Inner projections for two particles on a 4-sphere, with Lorentzian repulsion

Two spin-½ fermions on the surface of a 4-sphere in ℝ⁵ have H = −½(∇₁² + ∇₂²) + V, with V = 8/(1 + r²) along the chord r, for unit radius. E is the lowest level of symmetry ¹D°, whose states are functions of r times (x₁y₂ − x₂y₁)(z₁ − z₂) + (x₁z₂ − x₂z₁)(y₁ − y₂).

Bounds are rounded outwards (lower ones down, upper ones up). Gaps come from the printed numbers.

Write the state as f(r) times the free state with orbital momenta 1 and 2. On f, H = 7 + K + V, and means ⟨…⟩ have the weight r⁷(4 − r²)² on [0, 2]. Here Krᵏ = ¼k(k + 12) rᵏ − k(k + 6) rᵏ⁻², so Kr² = −16 + 7r² and Kr³ = −27r + (45/4)r³. Its levels are 0, 7, 16, … ⟨Krᵏ⟩ = 0 and ⟨r⟩ = 640/429 give ⟨r²⟩ = 16/7, ⟨r³⟩ = 512/143, ⟨r⁴⟩ = 40/7, ⟨r⁵⟩ = 2048/221, ⟨r⁶⟩ = 320/21, ⟨r⁷⟩ = 8192/323 and ⟨r⁸⟩ = 128/3.

Schwarz's inequality gives V ≥ |g⟩⟨g|/⟨g²/V⟩ for any g. Choosing g = (K − ε)f makes this weaker repulsion solvable: it lifts as many of K's levels above ε as the quadratic form G = ⟨fg⟩ + ⟨g²/V⟩ has negative directions. Try f = 1, with Kf = 0 and 1/V = (1 + r²)/8:
⟨(1 + r²)f²⟩ = ⟨1 + r²⟩ = 1 + 16/7 = 23/7.
So G = (23/56)ε² − ε, negative from 0 to 2.435. Hence E − 7 ≥ 2.434.

At ε = 2.513, one level must be lifted:
f = 1 + 0.32r² − 0.064r³
g = −7.633 + 1.728r + 1.43584r² − 0.559168r³
⟨fg⟩ ≈ ⟨−7.633 + 1.728r − 1.00672r² + 0.482304r³ + 0.3488768r⁴ − 0.2708275r⁵ + 0.03578675r⁶⟩ ≈ −5.60017
⟨g²/V⟩ ≈ ⟨7.282836 − 3.297456r + 4.916142r² − 1.610141r³ − 2.35055r⁴ + 1.486596r⁵ + 0.05522759r⁶ − 0.2007189r⁷ + 0.03908361r⁸⟩ ≈ 5.59845.
G ≈ −0.00172 < 0, so E − 7 ≥ 2.513. Bazley's projection on 1, 2, 4 and 8 of K's eigenfunctions gives 2.434, 2.5105, 2.513802 and 2.513824065.

Building f from the first n of 1, r², r³, …, with Rayleigh–Ritz in the same, encloses E − 7. Gaps are relative to V's shift of this level, about 2.51.
n | lower | upper | gap | time
2 | 2.5105 | 2.5146 | 0.16% | 10 ms
3 | 2.513759 | 2.513833 | 0.0029% | 50 ms
4 | 2.51382384 | 2.51382409 | 1.0×10⁻⁵% | 10 ms
6 | 2.513824040 | 2.513824071 | 1.2×10⁻⁶% | 20 ms
So, with Bazley's lower bound, 9.513824065 ≤ E ≤ 9.513824071.